FH₃¹¹⁺ as a rectangle: a two-sided bound from Temple's inequality, with the next level bounded by Sturmians

An electron moves around these fixed nuclei, with positions (x, y, z) in bohr:
  1: charge 9 at (0.001, 0.001, 0)
  2: charge 1 at (0.001, −0.279, 0)
  3: charge 1 at (−0.391, 0.001, 0)
  4: charge 1 at (−0.391, −0.279, 0)
E is the ground-state energy. In atomic units, without the constant repulsion between the nuclei, H = −∇²/2 + V, where V is the sum over the nuclei of −(charge)/(distance from the nucleus). Write Δ for ∇².
A variational calculation with many Gaussians gives E ≈ −48.700 (computed). It guides the search, but the proof does not rely on it. The task is to bound E from both sides, without a basis set. Proved bounds are rounded outwards at each step, and the window comes from the printed bounds.

Let E₁ be the next level among states that are even in z, as the lowest one is. On these states (H − E)(H − E₁) ≥ 0, as no level lies between. For a trial state with mean ⟨H⟩ < E₁ and variance σ² = ⟨H²⟩ − ⟨H⟩², that gives
  ⟨H⟩ − σ²/(E₁ − ⟨H⟩) ≤ E ≤ ⟨H⟩ (Temple's inequality).
E₁ may be replaced by a proved lower bound that is still above ⟨H⟩, but not by a variational estimate, which is too high. So first bound E₁ from below.

Let T = (k² − ∇²)/2. By the Birman–Schwinger principle, H has as many levels below −k²/2 as −kT⁻¹V has eigenvalues above k. For one nucleus of charge Z, that operator's eigenvalues are Z/n, and its eigenfunctions are the Sturmians of shell n, which are hydrogen-like orbitals that all have the exponent k. Keep the shells n ≤ N on each nucleus, and raise its other eigenvalues to Z/(N + 1). In the inner product ⟨f|T|g⟩, that gives
  −kT⁻¹V ≤ C + F,
where the number C is the sum of Z/(N + 1) over the nuclei, and F is the sum of Z(1/n − 1/(N + 1)) times the projection on each shell that is kept. F has finite rank, so its eigenvalues are those of a small matrix of the Sturmians' overlaps. These are polynomials times exponentials, such as (1 + kR) exp(−kR) for two 1s Sturmians a distance R apart. If C plus F's second largest eigenvalue on these states is at most k, then E₁ ≥ −k²/2. Here are the smallest such k, rounded up, as shells are added:
  N | size of the matrix | C | k | F's two largest eigenvalues | −k²/2, rounded down
  1 | 4 | 6.000 | 6.69 | 4.666, 0.685 | −23
  2 | 16 | 4.000 | 6.2 | 6.468, 2.196 | −20
One more step, not shown, raises the bound by less than 5% of its distance from the computed E, so it is not kept. At k = 6.2, the condition was verified in interval arithmetic, which proves E₁ ≥ −20.

Terms that are alike share a coefficient, and are written as sums:
  Σ is over all the nuclei
  Σ_A is over nucleus 1
  Σ_B is over nucleus 2
  Σ_C is over nucleus 3
  Σ_K is over the pair (1, 2), 0.28 apart
  Σ_L is over the pair (3, 4), 0.28 apart
  Σ_M is over the pair (1, 3), 0.39 apart
  Σ_N is over the pair (2, 4), 0.39 apart
  Σ_O is over the pair (1, 4), 0.48 apart
  Σ_P is over the pair (2, 3), 0.48 apart
Inside a sum, a is the electron's distance from the first nucleus and b from the second. So |∇a| = 1 and Δa = 2/a, and c = ∇a·∇b is the cosine of the angle between the directions to the two nuclei. Also r² = x² + y² + z².

Now take ψ = P, with P a combination of Slater-like functions, so that Hψ = VP − ΔP/2. The variance is the mean square of Hψ/ψ − ⟨H⟩, the deviation of the local energy. The tables of regions show where that is large, but do not steer the search. Each round scans a fixed list of functions, with exponents and constants sized from the variational calculation, skipping any that are nearly combinations of those in use. Of the candidates that do not raise ⟨H⟩ too far, it keeps the one that gives the least σ². The others shown are sampled afterwards, favouring a low σ² or ⟨H⟩ but leaving out near-ties with the one kept. These rounds are only computed, and the last state is then treated rigorously.

Using the computed E, draw an exponent at random near 0.9√(−2E), and round it. Start with equal orbitals on all the nuclei, P = Σ(exp(−9.1a)).
Then ⟨H⟩ ≈ −24.7 and σ² ≈ 2700. Temple's correction is about 2700/4.7 ≈ 570.

Round 1. The variance comes from these regions:
  region | probability | share of σ² | mean deviation there
  within 0.1 of nucleus 1 | 6% | 5% | −45
  within 0.1 of nucleus 2 | 6% | 26% | 60
  within 0.1 of nucleus 3 | 5% | 28% | 70
  within 0.1 of nucleus 4 | 6% | 29% | 80
  in between | 70% | 11% | −12
  over 0.3 from every nucleus | 7% | 1% | −19
Some of the candidates have these Laplacians:
  f = Σ_A(a exp(−15a)), Δf = Σ_A((2/a − 60 + 225a) exp(−15a)).
  f = Σ_O(exp(−7.28a − 1.82b)), Δf = Σ_O((−14.56/a − 3.64/b + 3.3124(17 + 8c)) exp(−7.28a − 1.82b)).
  f = Σ_O(b exp(−9.1a)), Δf = Σ_O((2/b − 18.2b/a + 82.81b − 18.2c) exp(−9.1a)).
  f = Σ_A(exp(−9.1a)/(0.5 + a)), Δf = Σ_A((−18.2/(a(0.5 + a)) + 82.81/(0.5 + a) − 2/(a(0.5 + a)²) + 18.2/(0.5 + a)² + 2/(0.5 + a)³) exp(−9.1a)).
  f = Σ_N(exp(−9.1b)/(0.2 + a)), Δf = Σ_N((−18.2/(b(0.2 + a)) + 82.81/(0.2 + a) − 2/(a(0.2 + a)²) + 18.2c/(0.2 + a)² + 2/(0.2 + a)³) exp(−9.1b)).
With the coefficients that minimize σ² for each of the 90 candidates, the results include:
  function | its coefficient | ⟨H⟩ | σ²
  Σ_A(a exp(−15a)) | 5.5 | −28.07 | 2570
  Σ_O(exp(−7.28a − 1.82b)) | 150 | −46.41 | 193
  Σ_O(b exp(−9.1a)) | 140 | −46.32 | 130
  Σ_A(exp(−9.1a)/(0.5 + a)) | 13 | −47.59 | 391
  Σ_N(exp(−9.1b)/(0.2 + a)) | −0.25 | −27.17 | 2590
Keep Σ_O(b exp(−9.1a)). Rounded, P = Σ(exp(−9.1a)) + 100 Σ_O(b exp(−9.1a)).
Then ⟨H⟩ ≈ −46.4 and σ² ≈ 130. Temple's correction is about 130/26 ≈ 5.0.

Round 2. The variance comes from these regions:
  region | probability | share of σ² | mean deviation there
  within 0.1 of nucleus 1 | 24% | 27% | −3
  within 0.1 of nucleus 2 | 1% | 1% | −7
  within 0.1 of nucleus 3 | under 0.5% | 1% | 18
  within 0.1 of nucleus 4 | under 0.5% | 1% | 50
  in between | 64% | 64% | within ±0.5
  over 0.3 from every nucleus | 11% | 6% | 8
Some of the candidates have these Laplacians:
  f = x exp(−9.1√(0.05 + r²))/(0.05 + r²), Δf = (−45.5x/((0.05 + r²)√(0.05 + r²)) − 10x/(0.05 + r²)² + 82.81r²x/(0.05 + r²)² + 45.5r²x/((0.05 + r²)²√(0.05 + r²)) + 8r²x/(0.05 + r²)³) exp(−9.1√(0.05 + r²)).
  f = Σ_O(b² exp(−9.1a)), Δf = Σ_O((6 − 18.2b²/a + 82.81b² − 36.4bc) exp(−9.1a)).
  f = Σ_O((b − a) exp(−9.1b)), Δf = Σ_O((−2/a + 2/b − 18.2(b − a)/b + 18.2(c − 1) + 82.81(b − a)) exp(−9.1b)).
  f = Σ_M((a + b) exp(−4.55a − 4.55b)), Δf = Σ_M((2/a − 9.1(a + b)/a + 2/b − 9.1(a + b)/b − 18.2(1 + c) + 41.405(1 + c)(a + b)) exp(−4.55a − 4.55b)).
With the coefficients that minimize σ² for each of the 89 candidates, the results include:
  function | its coefficient | ⟨H⟩ | σ²
  x exp(−9.1√(0.05 + r²))/(0.05 + r²) | −28 | −47.56 | 70.7
  Σ_O(b² exp(−9.1a)) | −320 | −48.29 | 31.9
  Σ_O((b − a) exp(−9.1b)) | 1.7 | −46.41 | 128
  Σ_M((a + b) exp(−4.55a − 4.55b)) | 47 | −46.53 | 122
Keep Σ_O(b² exp(−9.1a)). Rounded, P = Σ(exp(−9.1a)) + 330 Σ_O(b exp(−9.1a)) − 320 Σ_O(b² exp(−9.1a)).
Then ⟨H⟩ ≈ −48.3 and σ² ≈ 32. Temple's correction is about 32/28 ≈ 1.1.

Round 3. The variance comes from these regions:
  region | probability | share of σ² | mean deviation there
  within 0.1 of nucleus 1 | 29% | 14% | 2.1
  within 0.1 of nucleus 2 | 1% | 1% | −4
  within 0.1 of nucleus 3 | under 0.5% | 2% | 5
  within 0.1 of nucleus 4 | under 0.5% | 1% | −8
  in between | 65% | 71% | −1
  over 0.3 from every nucleus | 5% | 11% | −2
Some of the candidates have these Laplacians:
  f = Σ_N((a + b)² exp(−4.55a − 4.55b)), Δf = Σ_N((4(a + b)/a − 9.1(a + b)²/a + 4(a + b)/b − 9.1(a + b)²/b + 4(1 + c) − 36.4(1 + c)(a + b) + 41.405(1 + c)(a + b)²) exp(−4.55a − 4.55b)).
  f = Σ_L(exp(−4.55a − 4.55b)), Δf = Σ_L((−9.1/a − 9.1/b + 41.405(1 + c)) exp(−4.55a − 4.55b)).
  f = Σ_O(exp(−7.5a − 7.5b)), Δf = Σ_O((−15/a − 15/b + 112.5(1 + c)) exp(−7.5a − 7.5b)).
With the coefficients that minimize σ² for each of the 88 candidates, the results include:
  function | its coefficient | ⟨H⟩ | σ²
  x exp(−9.1√(0.05 + r²))/(0.05 + r²) | −10 | −48.36 | 27.4
  Σ_O(exp(−7.28a − 1.82b)) | 72 | −48.58 | 12.1
  Σ_N((a + b)² exp(−4.55a − 4.55b)) | 17 | −48.31 | 30.8
  Σ_L(exp(−4.55a − 4.55b)) | no gain (meaning under about 1%)
  Σ_O(exp(−7.5a − 7.5b)) | 1000 | −48.52 | 17.8
Keep Σ_O(exp(−7.28a − 1.82b)). Rounded, P = Σ(exp(−9.1a)) + 480 Σ_O(b exp(−9.1a)) − 450 Σ_O(b² exp(−9.1a)) + 70 Σ_O(exp(−7.28a − 1.82b)).
Then ⟨H⟩ ≈ −48.58 and σ² ≈ 12. Temple's correction is about 12/29 ≈ 0.41.

Round 4. The variance comes from these regions:
  region | probability | share of σ² | mean deviation there
  within 0.1 of nucleus 1 | 26% | 29% | −1.3
  within 0.1 of nucleus 2 | 1% | 3% | −5
  within 0.1 of nucleus 4 | under 0.5% | 1% | 2
  over 0.3 from every nucleus | 6% | 15% | within ±0.5
  elsewhere | 67% | 52% | 0.6
Some of the candidates have these Laplacians:
  f = Σ_B(exp(−9.1a)/(0.5 + a)), Δf = Σ_B((−18.2/(a(0.5 + a)) + 82.81/(0.5 + a) − 2/(a(0.5 + a)²) + 18.2/(0.5 + a)² + 2/(0.5 + a)³) exp(−9.1a)).
  f = Σ_M((b² − a²) exp(−15b)), Δf = Σ_M((30a²/b − 90b − 225a² + 60ac + 225b²) exp(−15b)).
  f = Σ_P((a² − b²) exp(−15a)), Δf = Σ_P((−90a + 30b²/a + 225a² − 225b² + 60bc) exp(−15a)).
  f = Σ_M((a − b) exp(−9.1a)), Δf = Σ_M((2/a − 18.2(a − b)/a − 2/b + 18.2(c − 1) + 82.81(a − b)) exp(−9.1a)).
With the coefficients that minimize σ² for each of the 87 candidates, the results include:
  function | its coefficient | ⟨H⟩ | σ²
  Σ_B(exp(−9.1a)/(0.5 + a)) | 0.74 | −48.584 | 11.9
  Σ_A(exp(−9.1a)/(0.5 + a)) | 28 | −48.648 | 3.30
  Σ_M((b² − a²) exp(−15b)) | no gain
  Σ_P((a² − b²) exp(−15a)) | −4.2 | −48.583 | 11.9
  Σ_M((a − b) exp(−9.1a)) | −99 | −48.630 | 5.13
Keep Σ_A(exp(−9.1a)/(0.5 + a)). Rounded, P = Σ(exp(−9.1a)) + 370 Σ_O(b exp(−9.1a)) − 300 Σ_O(b² exp(−9.1a)) + 150 Σ_O(exp(−7.28a − 1.82b)) + 28 Σ_A(exp(−9.1a)/(0.5 + a)).
Then ⟨H⟩ ≈ −48.65 and σ² ≈ 3.4. Temple's correction is about 3.4/29 ≈ 0.12.

Round 5. The variance comes from these regions:
  region | probability | share of σ² | mean deviation there
  within 0.1 of nucleus 1 | 26% | 14% | −0.8
  within 0.1 of nucleus 2 | 1% | 17% | −6
  within 0.1 of nucleus 4 | under 0.5% | 5% | 14
  over 0.3 from every nucleus | 6% | 16% | 1.7
  elsewhere | 67% | 48% | 0.2
Some of the candidates have these Laplacians:
  f = Σ_L(ab exp(−7.5a − 7.5b)), Δf = Σ_L((2a/b + 2b/a − 15a(2 + c) − 15b(2 + c) + 2c + 112.5ab(1 + c)) exp(−7.5a − 7.5b)).
  f = Σ_O((a + b)² exp(−4.55a − 4.55b)), Δf = Σ_O((4(a + b)/a − 9.1(a + b)²/a + 4(a + b)/b − 9.1(a + b)²/b + 4(1 + c) − 36.4(1 + c)(a + b) + 41.405(1 + c)(a + b)²) exp(−4.55a − 4.55b)).
  f = Σ_P(ab exp(−7.5a − 7.5b)), Δf = Σ_P((2a/b + 2b/a − 15a(2 + c) − 15b(2 + c) + 2c + 112.5ab(1 + c)) exp(−7.5a − 7.5b)).
  f = Σ_B(a³ exp(−9.1a)), Δf = Σ_B((12a − 72.8a² + 82.81a³) exp(−9.1a)).
With the coefficients that minimize σ² for each of the 86 candidates, the results include:
  function | its coefficient | ⟨H⟩ | σ²
  Σ_L(ab exp(−7.5a − 7.5b)) | −150 | −48.653 | 3.24
  Σ_O((a + b)² exp(−4.55a − 4.55b)) | −45 | −48.677 | 2.11
  Σ_P(ab exp(−7.5a − 7.5b)) | −12000 | −48.667 | 2.28
  Σ_M((b² − a²) exp(−15b)) | no gain
  Σ_B(a³ exp(−9.1a)) | −220 | −48.660 | 2.86
Keep Σ_O((a + b)² exp(−4.55a − 4.55b)). Rounded, P = Σ(exp(−9.1a)) + 260 Σ_O(b exp(−9.1a)) − 200 Σ_O(b² exp(−9.1a)) + 120 Σ_O(exp(−7.28a − 1.82b)) + 19 Σ_A(exp(−9.1a)/(0.5 + a)) − 45 Σ_O((a + b)² exp(−4.55a − 4.55b)).
Then ⟨H⟩ ≈ −48.677 and σ² ≈ 2.2. Temple's correction is about 2.2/29 ≈ 0.076.

Round 6. The variance comes from these regions:
  region | probability | share of σ² | mean deviation there
  within 0.1 of nucleus 1 | 27% | 13% | −0.5
  within 0.1 of nucleus 2 | 1% | 19% | −5
  within 0.1 of nucleus 3 | under 0.5% | 1% | −0.1
  within 0.1 of nucleus 4 | under 0.5% | 11% | 15
  in between | 67% | 42% | 0.2
  over 0.3 from every nucleus | 5% | 14% | 0.3
Some of the candidates have these Laplacians:
  f = Σ_K(exp(−4.55a − 4.55b)/(a + b)), Δf = Σ_K((−9.1/(a(a + b)) − 9.1/(b(a + b)) + 41.405(1 + c)/(a + b) − 2/(a(a + b)²) − 2/(b(a + b)²) + 18.2(1 + c)/(a + b)² + 4(1 + c)/(a + b)³) exp(−4.55a − 4.55b)).
  f = Σ_P(exp(−9.1a)/(0.5 + b)), Δf = Σ_P((−18.2/(a(0.5 + b)) + 82.81/(0.5 + b) − 2/(b(0.5 + b)²) + 18.2c/(0.5 + b)² + 2/(0.5 + b)³) exp(−9.1a)).
  f = Σ_C(a exp(−15a)), Δf = Σ_C((2/a − 60 + 225a) exp(−15a)).
  f = r² exp(−9.1√(0.02 + r²)), Δf = (6 + 82.81r⁴/(0.02 + r²) + 9.1r⁴/((0.02 + r²)√(0.02 + r²)) − 63.7r²/√(0.02 + r²)) exp(−9.1√(0.02 + r²)).
  f = Σ_K(b exp(−9.1a)), Δf = Σ_K((2/b − 18.2b/a + 82.81b − 18.2c) exp(−9.1a)).
With the coefficients that minimize σ² for each of the 85 candidates, the results include:
  function | its coefficient | ⟨H⟩ | σ²
  Σ_K(exp(−4.55a − 4.55b)/(a + b)) | 3.8 | −48.686 | 1.22
  Σ_P(exp(−9.1a)/(0.5 + b)) | 3.2 | −48.680 | 1.66
  Σ_C(a exp(−15a)) | no gain
  r² exp(−9.1√(0.02 + r²)) | −64 | −48.678 | 2.04
  Σ_K(b exp(−9.1a)) | −36 | −48.686 | 1.48
Keep Σ_K(exp(−4.55a − 4.55b)/(a + b)). Rounded, P = Σ(exp(−9.1a)) + 510 Σ_O(b exp(−9.1a)) − 390 Σ_O(b² exp(−9.1a)) + 250 Σ_O(exp(−7.28a − 1.82b)) + 40 Σ_A(exp(−9.1a)/(0.5 + a)) − 80 Σ_O((a + b)² exp(−4.55a − 4.55b)) + 3.8 Σ_K(exp(−4.55a − 4.55b)/(a + b)).
Then ⟨H⟩ ≈ −48.684 and σ² ≈ 1.3. Temple's correction is about 1.3/29 ≈ 0.045.
One more round finds a smaller σ², but it is below the search's preset floor on σ², so that state is not kept, and the search stops.

For the last state kept, integration with interval arithmetic on boxes, with separate bounds at the nuclei and far away, gives −48.6878 ≤ ⟨H⟩ ≤ −48.6806 and σ² ≤ 1.27. Temple's correction is at most 1.27/28.6 ≤ 0.0445, which proves −48.7323 ≤ E ≤ −48.6806, a window of 0.052.